A particle in a polyiamond of 26 triangles

·· ·· ·· ·· ·· ▲A ·· ▲B ▼C ·· ··
·· ·· ·· ·· ▲D ▼E ▲F ▼G ▲H ▼I ▲J
·· ▲K ▼L ▲M ▼N ▲O ▼P ▲Q ▼R ▲S ··
▲T ▼U ▲V ▼W ▲X ▼Y ·· ▼Z ·· ·· ··

These equilateral triangles of side 1 are joined along their common edges. Bound the lowest eigenvalue λ₁ of the continuum −∇² with hard walls. Which corners limit the accuracy?

Bounds are rounded outwards (lower ones down, upper ones up), and the tabulated levels μ are rounded down. Gaps come from the printed bounds.

The area is 13√3/2, so Faber–Krahn gives λ₁ ≥ 1.613. Along the three lattice directions, chord lengths ℓ are at most (5, 4, 3) in P; (4, 4, 3) in E, F and G; (5, 3, 3) in Q and R. Each chord costs at least π²/ℓ², |∇ψ|² is 2/3 of the three squared derivatives' sum, and no triangle, listed or not, has a smaller Σ1/ℓ² than the first, so λ₁ ≥ (2π²/3)(1/25 + 1/16 + 1/9) ≥ 1.405.

Crouzeix–Raviart functions are linear on each triangle and match only at edge midpoints. Their lowest level μ obeys μu = 16u − 4s, where s sums u over the other edges of an edge's two triangles. By Collatz–Wielandt, the largest s/u for any positive u on the 29 inner edges bounds μ from below:

edge | u | s | s/u ≤
AE | 32 | 42 + 68 = 110 | 3.438
BC | 13 | 43 | 3.308
BG | 43 | 13 + 75 + 61 = 149 | 3.466
DE | 42 | 32 + 45 + 68 = 145 | 3.453
DN | 45 | 42 + 49 + 64 = 155 | 3.445
EF | 68 | 32 + 42 + 75 + 86 = 235 | 3.456
FG | 75 | 43 + 68 + 86 + 61 = 258 | 3.440
FP | 86 | 68 + 75 + 79 + 76 = 298 | 3.466
GH | 61 | 43 + 75 + 37 + 55 = 210 | 3.443
HI | 37 | 61 + 55 + 11 = 127 | 3.433
HR | 55 | 61 + 37 + 59 + 33 = 190 | 3.455
IJ | 11 | 37 | 3.364
KL | 10 | 7 + 27 = 34 | 3.400
KU | 7 | 10 + 5 + 9 = 24 | 3.429
LM | 27 | 10 + 49 + 34 = 93 | 3.445
MN | 49 | 45 + 27 + 34 + 64 = 170 | 3.470
MW | 34 | 27 + 49 + 19 + 22 = 117 | 3.442
NO | 64 | 45 + 49 + 79 + 47 = 220 | 3.438
OP | 79 | 86 + 64 + 47 + 76 = 273 | 3.456
OY | 47 | 64 + 79 + 20 = 163 | 3.469
PQ | 76 | 86 + 79 + 59 + 39 = 263 | 3.461
QR | 59 | 55 + 76 + 39 + 33 = 203 | 3.441
QZ | 39 | 76 + 59 = 135 | 3.462
RS | 33 | 55 + 59 = 114 | 3.455
TU | 5 | 7 + 9 = 16 | 3.200
UV | 9 | 7 + 5 + 19 = 31 | 3.445
VW | 19 | 34 + 9 + 22 = 65 | 3.422
WX | 22 | 34 + 19 + 20 = 73 | 3.319
XY | 20 | 47 + 22 = 69 | 3.450

So μ ≥ 16 − 4×170/49 = 104/49, from MN. Liu's bound 1/λ₁ ≤ 1/μ + (0.1893h)² allows for what such functions miss on triangles of side h. With h = 1 it gives λ₁ ≥ 1.972. From above, take a continuous piecewise linear ψ with these values on the lattice with h = 1/2, where dots lie on the wall:

                         ·       ·   ·   ·
                       ·   ·   ·   1   ·
                     ·   5   ·   5   ·   ·   ·
                   ·  11  14  13  10   4   1   ·
         ·   ·   ·  14  20  20  16   9   ·   ·   ·
       ·   5   9  15  20  18  14  10   4   ·
     ·   4   9  14  16  13   ·   5   ·   ·   ·
   ·   2   5   8   9   8   ·   ·   ·
 ·   ·   ·   ·   ·   ·   ·       ·

With Σψ² = 4335 and Σψψ′ = 10462 over neighbouring pairs, λ₁ ≤ 32(13005 − 10462)/(13005 + 10462) ≤ 3.468. On finer meshes, the same two methods give:

h | edges | μ | lower | upper | gap/upper | time
1/2 | 136 | 2.6667 | 2.604 | 3.462 | 25% | 10 ms
1/4 | 584 | 2.8625 | 2.844 | 3.159 | 10% | 20 ms
1/8 | 2416 | 2.941 | 2.936 | 3.059 | 4.0% | 50 ms
1/16 | 9824 | 2.9739 | 2.972 | 3.022 | 1.7% | 0.5 s (also bounding λ₂ to λ₅)

The finest mesh also proves λ₂ ≥ ρ = 4.44. For a normalized trial state u of energy Λ < ρ and a field σ with div σ = −Λu, let η² = ∫|σ − ∇u|². Lehmann–Goerisch gives 1/λ₁ ≤ 1/Λ + ρη²/(Λ²(ρ − Λ)).

degree | triangles | η² | lower | upper Λ | gap/upper | time
2 | 104 | 0.090 | 2.79 | 3.06 | 8.8% | 20 ms
4 | 104 | 0.0235 | 2.940 | 3.012 | 2.4% | 30 ms
2 | 232, graded | 0.013 | 2.969 | 3.009 | 1.3% | 20 ms
4 | 360, graded | 0.000111 | 2.99682 | 2.99717 | 0.012% | 60 ms

At a corner of angle θ, ψ grows as r to the power 180°/θ. With degree 4 and no grading, the small triangles that touch singular corners hold these shares of η²:

corner shared by | angle | exponent | share
OPQYZ | 300° | 3/5 | 44.0%
ABEFG | 300° | 3/5 | 30.4%
BCGHI | 300° | 3/5 | 10.5%
HIJRS | 300° | 3/5 | 8.1%
DLMN | 240° | 3/4 | 4.5%
QRSZ | 240° | 3/4 | 2.1%
the other four together | – | – | 0.1%

The rest of the mesh holds 0.3%.